Two strictly correlated electrons in a harmonic dot

In the continuous plane, two electrons have the angle-averaged density ρ of oscillator orbitals of unit length. By radial nodes and angular momentum, the occupations are 3/2 in (0, 0) and 1/2 in (0, 3). Pairs at distance d repel with w = 1/d. V is the least mean repulsion of any plan, a joint distribution of the two positions with density ρ.

Bounds on the repulsion are rounded outwards (lower ones down, upper ones up). Gaps come from the printed numbers.

The distance is at most r₁ + r₂, with equality on opposite sides of the centre. Its mean is therefore at most ∫rρ ≈ 1.5·0.88623 + 0.5·1.9386 ≈ 2.2986, and as w is falling and convex, V ≥ w(∫rρ) ≥ 0.435. Placing the second electron at −r₁ gives V ≤ ∫ρ/(4r) ≤ 0.734. Convexity also makes it best to match small radii with large ones, since swapping partners brings two distances closer together whenever one pair has both larger radii. With N(r) the mean number within r, the optimal plan has N(r₁) = t and N(r₂) = 2 − t, for t uniform in (0, 1). The two radii meet at r = 1.04.

To bound its energy, cut t into K equal slices. Since w is convex, a pair's mean repulsion in a slice is at least w at its mean distance (Jensen), and at most the chord of w there, drawn across all distances that the positions' ranges allow (w at the least, if they are unbounded). For K = 5, with the chords from unrounded radii:
t | inner radius | outer radius | mean distance | repulsion ≥ | ≤
0 to 0.2 | 0 to 0.378 | 2.09 to ∞ | 0.249 + 2.44 | 0.371 | 0.478
0.2 to 0.4 | 0.378 to 0.557 | 1.73 to 2.09 | 0.471 + 1.90 | 0.421 | 0.428
0.4 to 0.6 | 0.557 to 0.714 | 1.45 to 1.73 | 0.636 + 1.59 | 0.449 | 0.455
0.6 to 0.8 | 0.714 to 0.870 | 1.23 to 1.45 | 0.792 + 1.34 | 0.469 | 0.474
0.8 to 1 | 0.870 to 1.04 | 1.04 to 1.23 | 0.952 + 1.13 | 0.480 | 0.485

Averaging over the slices, with the last upper bound standing for V in gap/V:
K | V ≥ | V ≤ | gap/V | time
1 | 0.435 | 0.965 | 121% | <0.01 s
2 | 0.437 | 0.564 | 29% | <0.01 s
5 | 0.4380 | 0.4640 | 5.9% | 0.01 s
20 | 0.43914 | 0.44195 | 0.64% | 0.03 s
100 | 0.439214 | 0.439502 | 0.066% | 0.1 s
500 | 0.439222 | 0.439259 | 0.0084% | 0.7 s

The dual certificate is the Kantorovich potential u, with u′(r) = w′(r + f), where f is the partner's radius, and u(∞) = 0. Then u(r₁) + u(r₂) − w(d) is greatest on the plan, where it equals 0.851, so V = ∫ρu − 0.851. Uncertified values:
r | N(r) | f | w(r + f) | u(r) | u(f)
0.082 | 0.010 | 3.017 | 0.323 | 0.844 | 0.330
0.18 | 0.048 | 2.609 | 0.359 | 0.832 | 0.377
0.32 | 0.146 | 2.227 | 0.393 | 0.812 | 0.431
0.47 | 0.297 | 1.90 | 0.422 | 0.787 | 0.485
0.6 | 0.454 | 1.649 | 0.445 | 0.763 | 0.532
0.71 | 0.595 | 1.46 | 0.461 | 0.740 | 0.571
0.83 | 0.750 | 1.28 | 0.474 | 0.714 | 0.611
0.95 | 0.898 | 1.13 | 0.481 | 0.687 | 0.645
1.1 | 1.070 | 0.976 | 0.482 | 0.652 | 0.680
1.3 | 1.269 | 0.815 | 0.473 | 0.606 | 0.717
1.7 | 1.581 | 0.572 | 0.440 | 0.522 | 0.768
2.2 | 1.844 | 0.331 | 0.395 | 0.435 | 0.810